Weighted clusters for the spin-1/2 Heisenberg model on the bond-decorated trellis lattice, J = (0.5, 1, 1)

Spins 1/2 sit on the infinite trellis lattice with an extra site on every bond. Its 2D cell has seven sites (A1, A2, B1, B2, C1, C2, D), and B2(1,0) is B2 shifted by (1,0) cells. Each cell's ten bonds form three symmetry classes:
class 1, J₁ = 0.5: A1–B2, A1–B2(1,0), A2–B1, A2–B1(−1,0) (making chains)
class 2, J₂ = 1: A1–C1, A1–C2, A2–C1, A2–C2(−1,0) (making chains)
class 3, J₃ = 1: A1–D, A2–D(0,−1) (making three-site paths)
H = Σ J Sᵢ·Sⱼ counts each bond once, with ħ = 1. Bound the ground-state energy per site, e.

Bounds are rounded outwards (lower ones down, upper ones up). Unless stated otherwise, gaps and percentages come from the printed numbers.

Let c₁, c₂, c₃ be the means of ⟨S·S⟩ over each class. Then e = (2/7)c₁ + (4/7)c₂ + (2/7)c₃. Adding angular momenta shows c₁ + 2c₂ + c₃ ≥ −3/2 on a four-arm star (A1, B2, C1, C2, D). Multiplying by 2/7 gives e ≥ −0.4286.

Any state bounds e from above. These repeat a unit along the given cell vectors, perhaps with commuting or disjoint gates on top, so that interval arithmetic can evaluate them on the infinite lattice.
optimized unit | repeated by | e ≤
seven unentangled spins | (1,0) (0,1) | −0.2857
seven spins with 10 commuting gates exp(−iθSᶻSᶻ), one a bond, in local axes | (1,0) (0,1) | −0.3845
two 14-site clusters | (2,0) (0,2) | −0.3690
two 14-site clusters joined by six 4-site and one 3-site gate | (2,0) (0,2) | −0.3921

For Anderson's cluster bound, spread one cell's total couplings, 2 for c₁, 4 for c₂ and 2 for c₃, over the matching terms in a cluster, to make an operator W. Averaged over its symmetry copies, ⟨W⟩ = 7e in the ground state, so e ≥ λ/7 for its lowest eigenvalue λ. The weights can be tuned, and other terms added with weights that cancel over equivalent places, since neither changes that average. These are six of 50 clusters tried with tuned weights, each the best trade-off of bound and simplicity in its size range, except V, picked as a weaker contrast:
I, A1 with its five neighbours: A1, D, C1, C2, B2, B2(1,0)
II, A1 with its five neighbours and two further sites: A1, D, C1, C2, B2, B2(1,0), A2, A2(1,0)
III, D with its two neighbours and eight further sites: D, A1, A2(0,1), B2, B1(0,1), B2(1,0), B1(−1,1), C1, C2, C1(0,1), C2(−1,1)
IV, a class-3 bond with its five neighbours and six further sites: A1, D, A2(0,1), B2, B2(1,0), C1, C2, B1(0,1), B1(−1,1), C1(0,1), C2(−1,1), A2, A2(1,0)
V, D with its two neighbours and ten further sites: D, A1, A2(0,1), C1, C2, C1(0,1), C2(−1,1), A2, A1(0,1), A2(1,0), A1(−1,1), B1, B2(0,1)
VI, D with its two neighbours and twelve further sites: D, A1, A2(0,1), B2, B1(0,1), B2(1,0), B1(−1,1), C1, C2, C1(0,1), C2(−1,1), A2, A1(0,1), A2(1,0), A1(−1,1)

The table has certified lower bounds on e, with the number of free weights in brackets. The gap is from a row's best bound to the best trial state's energy, relative to that energy's magnitude, 0.3921.
cluster | sites | bonds by class | equal weights | tuned weights | added pair terms | added four-site terms | gap | seconds
I | 6 | 2+2+1 | −0.4123 | none free | none free | none free | 5.2% | <0.1
II | 8 | 2+4+1 | −0.4903 | −0.4115 (1) | none free | none free | 4.9% | 0.3
III | 11 | 4+4+2 | −0.4072 | none free | none free | none free | 3.9% | 0.1
IV | 13 | 4+6+2 | −0.4445 | −0.4051 (4) | −0.4043 (14) | not run | 3.1% | 3
V | 13 | 4+8+2 | −0.4905 | −0.4789 (1) | none free | not run | 22% | 0.7
VI | 15 | 4+8+2 | −0.4716 | −0.4041 (1) | none free | not run | 3.1% | 12
On VI, tuned weights close 85% of the gap from −0.4716 and added pair terms none. The 11 sites of III beat the 13 of V by 0.0717.

Number the sites of IV from 1 to 13. Each row's terms share its weight evenly.
for | terms | equal weight | mean in a ground state of that W | tuned weight
c₁ | 1–4, 1–5 | 1 | −0.334 | 1.3
c₁ | 3–8, 3–9 | 1 | −0.302 | 0.7
c₂ | 1–6, 1–7 | 4/3 | −0.199 | 2.5
c₂ | 3–10, 3–11 | 4/3 | −0.365 | 1.3
c₂ | 6–12, 7–13 | 4/3 | −0.694 | 0.2
c₃ | 1–2 | 1 | −0.438 | 1.2
c₃ | 2–3 | 1 | −0.359 | 0.8
Equal weights let c₂ be −0.694 on 6–12 but −0.199 on the equivalent 1–6. Tuning gives these two terms the weights 0.10 and 1.3, and both means become −0.397 in a mixture of the tuned W's lowest states. For total Sᶻ = 1/2, 3/2, 5/2, 7/2, 9/2, W's lowest levels are −2.8363, −2.8363, −2.8363, −2.7908, −2.7259, and no other sector goes below the least of them. With these rounded weights, interval Cholesky factorization proves W ≥ −2.8364, so e ≥ −0.4052. The table's −0.4051 comes from a separate certificate, with the weights tuned to seven decimals.

That optimum still tells apart operators that the lattice makes equivalent. Added terms equalize the sets (a) and (b) in turn, each the best of up to four tried, using two of the ten further free weights.
set | added terms | mean just before its turn | weight
(a) | S·S on 4–10, 5–11 | 0.219 | 0.3
(a) | S·S on 6–8, 7–9 | 0.203 | −0.3
(b) | S·S on 6–7 | 0.241 | −0.3
(b) | S·S on 10–11 | 0.250 | 0.3
The seven earlier weights are now 1.1, 0.9, 2.2, 1.5, 0.3, 1.1, 0.9. With this rounding, W ≥ −2.8312, so e ≥ −0.4045, a gain of 0.0007. With unrounded weights, the two steps bring 49% and 51% of the gain. The table's −0.4043 comes from a separate certificate, with all 14 free weights tuned to seven decimals.

The best lower bound is the table's entry for VI with tuned weights, whose certificate isn't printed. So −0.4041 ≤ e ≤ −0.3921, which is 0.1064 to 0.1184 below the unentangled state's −0.2857. Quantum Monte Carlo on 896 sites at temperature 1/40 gives an uncertified −0.3935 ± 0.0001, 88% of the way from the lower bound to the upper.
uncertified mean | optimum of cluster VI | best trial state | difference × coefficient in e
c₁ | −0.2766 | −0.2772 | −0.0002
c₂ | −0.3916 | −0.3670 | 0.0141
c₃ | −0.3545 | −0.3614 | −0.0020
The last column adds up to 0.0119, which differs from cluster VI's gap of 0.0120 owing to rounding.

Retuning cluster IV, without added terms, at other values of J₃ gives these bounds, beside its uncertified means:
J₃ | e ≥ | c₁ | c₂ | c₃
0.25 | −0.3432 | −0.30 | −0.43 | −0.21
0.5 | −0.3603 | −0.29 | −0.42 | −0.27
0.75 | −0.3812 | −0.28 | −0.41 | −0.32
1.25 | −0.4313 | −0.26 | −0.38 | −0.38
1.5 | −0.4593 | −0.26 | −0.37 | −0.40
2 | −0.5191 | −0.25 | −0.35 | −0.43
Used as a trial state at another J₃, the original ground state has energy e + ((2/7)c₃)(J₃ − 1), which can't be below that row's bound. Since e ≤ −0.3921, J₃ = 2 gives c₃ ≥ (−0.5191 + 0.3921)/(2/7) ≥ −0.445 and J₃ = 0.25 gives c₃ ≤ (−0.3432 + 0.3921)/(−3/14) ≤ −0.228.